¹⁰⁵Sb in the d5/2–g7/2 shell model with a Gaussian force, spin 5/2

¹⁰⁵Sb is modelled as one proton and four neutrons outside an inert ¹⁰⁰Sn core, in the finite basis of the orbits 1d5/2 and 0g7/2 at ε = 0 and 0.2 MeV. They interact only through the force v exp(−r₁₂²/(0.8 b)²), for oscillator orbitals of length b, with v = −40, −40, 8 and 8 MeV in triplet-even, singlet-even, triplet-odd and singlet-odd states. Bound E, the lowest of the 159 levels with spin I = 5/2.

Bounds are rounded outwards (lower ones down, upper ones up). Gaps come from the printed numbers.

Diagonal elements of the interaction V, in MeV:
d5/2–d5/2, J = 0…5: −1.25, −0.66, −0.35, −0.54, −0.15, −1.08
d5/2–g7/2, J = 1…6: −1.59, −0.77, −0.54, −0.46, −0.28, −0.63 (T = 0) and 0.21, 0.06, 0.05, −0.11, −0.01, −0.52 (T = 1)
g7/2–g7/2, J = 0…7: −1.12, −0.74, −0.39, −0.44, −0.17, −0.49, −0.07, −1.21
Between J = 0 pairs in d5/2, g7/2, V ≈ [−1.25, −0.56; −0.56, −1.12].

Average over all determinants of protons (d5/2)¹, neutrons (d5/2)⁴. Pair counts times means of the unrounded V, isospin 0 then 1, are (7/3)·(−0.843) + (23/3)·(−0.288) for d5/2–d5/2. With Σε = 0, this centroid, taken without regard to spin, is −4.18.

H is the sum over 10 pairs of V + (ε₁ + ε₂)/4, whose lowest eigenvalues, with their (J, T), are at least −1.739 (1, 0), −1.701 (0, 1), −1.108 (7, 0) and −1.090 (5, 0). So E ≥ 10·(−1.739) ≥ −17.39. By Sasaki's bound one pair state holds at most (5 − 1)/2 = 2 pairs, so filling the multiplets gives E ≥ 6·(−1.739) + 4·(−1.701) ≥ −17.24.

Minimizing ⟨H⟩ over two-body density matrices that obey necessary conditions gives a lower bound. Coupled to good angular momentum, the matrix has 43 entries, with ⟨I²⟩ = 35/4 (which fixes the spin only on average) and ⟨T²⟩ ≥ 15/4. D, Q and G require ⟨O†O⟩ ≥ 0 for O = aa, a†a† and a†a, and T1 and T2 require ⟨O†O + OO†⟩ ≥ 0 for a†a†a† and a†a†a, in blocks labelled by the rank and isospin of O. Where a row's optimum clearly violates a block not yet imposed, one is named. The last row gives up isospin averaging, to fix exactly Z = 1 valence proton.
conditions | blocks, largest size | E ≥ | gap | violated eigenvalue | time
D | 14, 3 | −13.94 | 436% | G(1, 0): −0.54 | 20 ms
DQ | 28, 3 | −13.94 | 436% | G(1, 0): −0.54 | 30 ms
DG | 30, 4 | −7.82 | 100% | T2(5/2, 1/2): −0.060 | 40 ms
DQG | 44, 4 | −7.82 | 100% | T2(5/2, 1/2): −0.060 | 60 ms
+T1 | 63, 17 | −7.82 | 100% | T2(5/2, 1/2): −0.060 | 0.1 s
+T2 | 84, 49 | −7.17 | 64% | – | 0.5 s
+sharp Z | 88, 97 | −6.35 | 19% | – | 5 s
From above, diagonalization (1,108 states, 40 ms) gives −6.00. So −6.35 ≤ E ≤ −6.00 MeV, with the lower bound from the +sharp Z row, whose own certificate isn't printed. Gaps to that upper bound are shares of 1.82 MeV, the trial state's gain below the centroid.

In the trial state, the DQG certificate's squares make up its gap of 1.82 MeV (G 65%, D 35%). Of its 16 G blocks, these matter most. Listed, from unrounded values, are the lowest eigenvalue at the DQ optimum, the MeV lost if the block is dropped, its squares' value in the trial state, and the main transitions in its leading square.
block | eigenvalue | loss | value | transitions
(1, 0) | −0.54 | 1.3 | 0.24 | 47% g7/2→d5/2, 26% g7/2→g7/2, 14% d5/2→g7/2
(5, 0) | −0.54 | 0.66 | 0.42 | 32% g7/2→d5/2, 30% d5/2→d5/2, 23% g7/2→g7/2
(3, 0) | −0.54 | 0.46 | 0.21 | 49% g7/2→g7/2, 29% d5/2→d5/2, 15% g7/2→d5/2
(1, 1) | −0.17 | 0.071 | 0.26 | 74% g7/2→g7/2, 24% d5/2→d5/2
(2, 0) | −0.27 | 0.0089 | 0.02 | 68% g7/2→d5/2, 32% d5/2→g7/2

The orbits' occupations (uncertified), and the number of pairs in the fullest J = 0 isotriplet:
optimum | d5/2 | g7/2 | pairs
DQ | 2.55 | 2.45 | 6.27
DQG | 2.72 | 2.28 | 1.92
+T1 | 2.72 | 2.28 | 1.92
+T2 | 2.99 | 2.01 | 1.93
diagonalization | 3.90 | 1.10 | 1.58

The lowest level of each of these spins, with the same H, has these two lower bounds and upper bound:
I | DQG | +T2, proton number fixed exactly | E ≤
1/2 | −7.84 | −6.34 | −4.76
3/2 | −7.83 | −6.36 | −4.87
5/2 | −7.82 | −6.35 | −6.00
7/2 | −7.79 | −6.31 | −5.63
9/2 | −7.75 | −6.24 | −5.05
11/2 | −7.71 | −6.14 | −4.73
13/2 | −7.65 | −6.00 | −4.74
These figures can't order I = 1/2, 3/2, 7/2, 9/2, 11/2 or 13/2 against I = 5/2.